Confining the equilibrium size of ¹A₁ in two electrons on charges 1, 1 and 3/4 (equilateral triangle)

Two electrons move in the continuum around fixed point charges: X(1), X(2) and X(3) form an equilateral triangle of side R. In atomic units Ĥ = h₁ + h₂ + 1/r₁₂ + C/R, with h = −∇²/2 − 1/r_X(1) − 1/r_X(2) − (3/4)/r_X(3). Here C/R is the centres' exact repulsion, so C is 2·(3/4)/1 + 1/1 = 2.5. The point group is C2v, with X(1) at (0, 0.50, −0.24)R, X(2) at (0, −0.50, −0.24)R and X(3) at (0, 0, 0.63)R. E(R) is the lowest level in ¹A₁ (totally symmetric). Where is its minimum, with the shape held fixed?

Bounds are rounded outwards (lower ones down, upper ones up), and each chord's constant term comes from its rounded slope. Gaps and percentages come from the printed numbers, and the gaps are rounded up.

At each size, h is replaced by certified lower bounds on its levels, and 1/r₁₂ by the smaller (Q r₁₂ Q)⁻¹ on a set Q of orbital pairs. That is Bazley's lower bound on E, and it also gives a ρ below the next level. A normalized ψ of K correlated Gaussians gives the upper bound λ, with residual r = (Ĥ − λ)ψ. For a shift c that makes Ĥ + c positive, (Ĥ − E)(Ĥ − ρ)/(Ĥ + c) ≥ 0. This weighted form of Temple's inequality puts E within the gap μ(ρ + c)/(ρ − λ) of λ, for a certified μ ≥ ⟨r|(Ĥ + c)⁻¹|r⟩, rounded up far enough to cover the rounding of λ. An uncertified scan with a small basis locates the well and guides the choice of sizes. At R = 1.64, where ρ = −0.606 and c = 3.576:

K | λ | weighted gap
8 | −1.2394 | 0.0119·2.97/0.6334 ≤ 0.0558
16 | −1.2441 | 0.00243·2.97/0.6381 ≤ 0.0114
32 | −1.24500 | 0.000440·2.97/0.63900 ≤ 0.00205
64 | −1.245160 | 4.74×10⁻⁵·2.97/0.639160 ≤ 0.000221
128 | −1.2451753 | 6.17×10⁻⁶·2.97/0.6391753 ≤ 0.0000287
256 | −1.24517733 | 6.51×10⁻⁷·2.97/0.63917733 ≤ 0.00000303

The well's lowest upper bound is U = −1.24517733, at R = 1.64. Other sizes, each with its own c, can do with fewer Gaussians where they lie well above that:

R | Bazley | ρ | K | λ | weighted gap | best lower bound L | seconds
0.9 | −0.9946 | 0.048 | 16 | −0.9539 | 0.00210·5.071/1.0019 ≤ 0.0107 | −0.9646 | 6.1
1.4 | −1.2603 | −0.498 | 64 | −1.230308 | 4.41×10⁻⁵·3.417/0.732308 ≤ 0.000206 | −1.230514 | 12
1.57 | −1.2699 | −0.580 | 128 | −1.2442039 | 4.84×10⁻⁶·3.128/0.6642039 ≤ 0.0000228 | −1.2442267 | 25
1.62 | −1.2697 | −0.599 | 256 | −1.24512150 | 6.89×10⁻⁷·3.158/0.64612150 ≤ 0.00000337 | −1.24512487 | 75
1.631 | −1.2695 | −0.603 | 256 | −1.24517277 | 7.43×10⁻⁷·2.965/0.64217277 ≤ 0.00000344 | −1.24517621 | 73
1.64 | −1.2693 | −0.606 | 256 | −1.24517733 | 6.51×10⁻⁷·2.97/0.63917733 ≤ 0.00000303 | −1.24518036 | 70
1.643 | −1.2692 | −0.607 | 256 | −1.24517150 | 7.08×10⁻⁷·2.972/0.63817150 ≤ 0.00000330 | −1.24517480 | 69
1.657 | −1.2689 | −0.612 | 256 | −1.24509743 | 6.58×10⁻⁷·2.98/0.63309743 ≤ 0.00000310 | −1.24510053 | 68
1.72 | −1.2665 | −0.632 | 128 | −1.2438795 | 5.52×10⁻⁶·3.015/0.6118795 ≤ 0.0000272 | −1.2439067 | 20
1.97 | −1.2472 | −0.693 | 64 | −1.228767 | 5.14×10⁻⁵·2.738/0.535767 ≤ 0.000263 | −1.229030 | 10
3 | −1.1296 | −0.808 | 8 | −1.1147 | 0.0119·2.299/0.3067 ≤ 0.0893 | −1.1296 | 6.7
6 | −1.0050 | −0.841 | 8 | −1.0027 | 0.00205·2.383/0.1617 ≤ 0.0303 | −1.0050 | 5.9
13 | −1.0024 | −0.805 | 8 | −0.99982 | 0.000660·2.643/0.19482 ≤ 0.00896 | −1.0024 | 5.7
27 | −1.0008 | −0.792 | 8 | −0.99973 | 0.000654·2.756/0.20773 ≤ 0.00868 | −1.0008 | 4.1

Scaling lengths by R turns R²Ĥ into a kinetic energy plus R times a fixed potential, so R²E is concave and lies above its chords. Between sizes a and b, R²(E − U) is therefore at least its own chord less |U|(R − a)(b − R). Give each size with L > U the reach w = R√((L − U)/|U|), rounded down. By Cauchy–Schwarz, E stays above U between two sizes whose reaches add up to more than the step between them:

R | L − U | w | w + next w, against the step
0.9 | 0.28057733 | 0.427 | 0.578 > 0.5
1.4 | 0.01466333 | 0.151 | 0.1943 > 0.17
1.57 | 0.00095063 | 0.0433 | 0.0538 > 0.05
1.62 | 0.00005246 | 0.0105 | 0.01204 > 0.011
1.631 | 0.00000112 | 0.00154 | —
1.64 | −0.00000303 | no reach | —
1.643 | 0.00000253 | 0.00234 | 0.01534 > 0.014
1.657 | 0.00007680 | 0.013 | 0.0679 > 0.063
1.72 | 0.00127063 | 0.0549 | 0.2789 > 0.25
1.97 | 0.01614733 | 0.224 | 1.137 > 1.03
3 | 0.11557733 | 0.913 | 3.543 > 3
6 | 0.24017733 | 2.63 | 8.37 > 7
13 | 0.24277733 | 5.74 | 17.64 > 14
27 | 0.24437733 | 11.9 | —

For small R, uniting the centres and dropping the electrons' repulsion (1s², charge 11/4) gives E ≥ −7.5625 + 2.5/R, which is at least 0.77 up to R = 0.3. Its reach there is 0.381, and 0.808 > 0.6 joins it to R = 0.9. For large R, the lowest level of h is above −0.5649 at R = 27 and never falls on stretching (Lieb and Simon), so from there on E ≥ −1.1298 > U. Over all R, then, E is lowest between R = 1.631 and 1.643 (±0.37%). The chords there, rounded down to R²E ≥ 3.33266991 − 4.07421159R and 3.34695850 − 4.08292415R, keep E above −1.2451879 and −1.2451804, so that minimum is in [−1.2451879, −1.24517733]. The minimum is between 0.24517733 and 0.2451879 below separated centres with one 1s electron on a charge 1 and one 1s electron on another charge 1 (−1/2 − 1/2 = −1), a depth known to ±0.0022%. Other ways of breaking up, or of changing shape, may lie lower. Bazley's bounds alone first exceed U at R = 0.9 and 3, going outwards.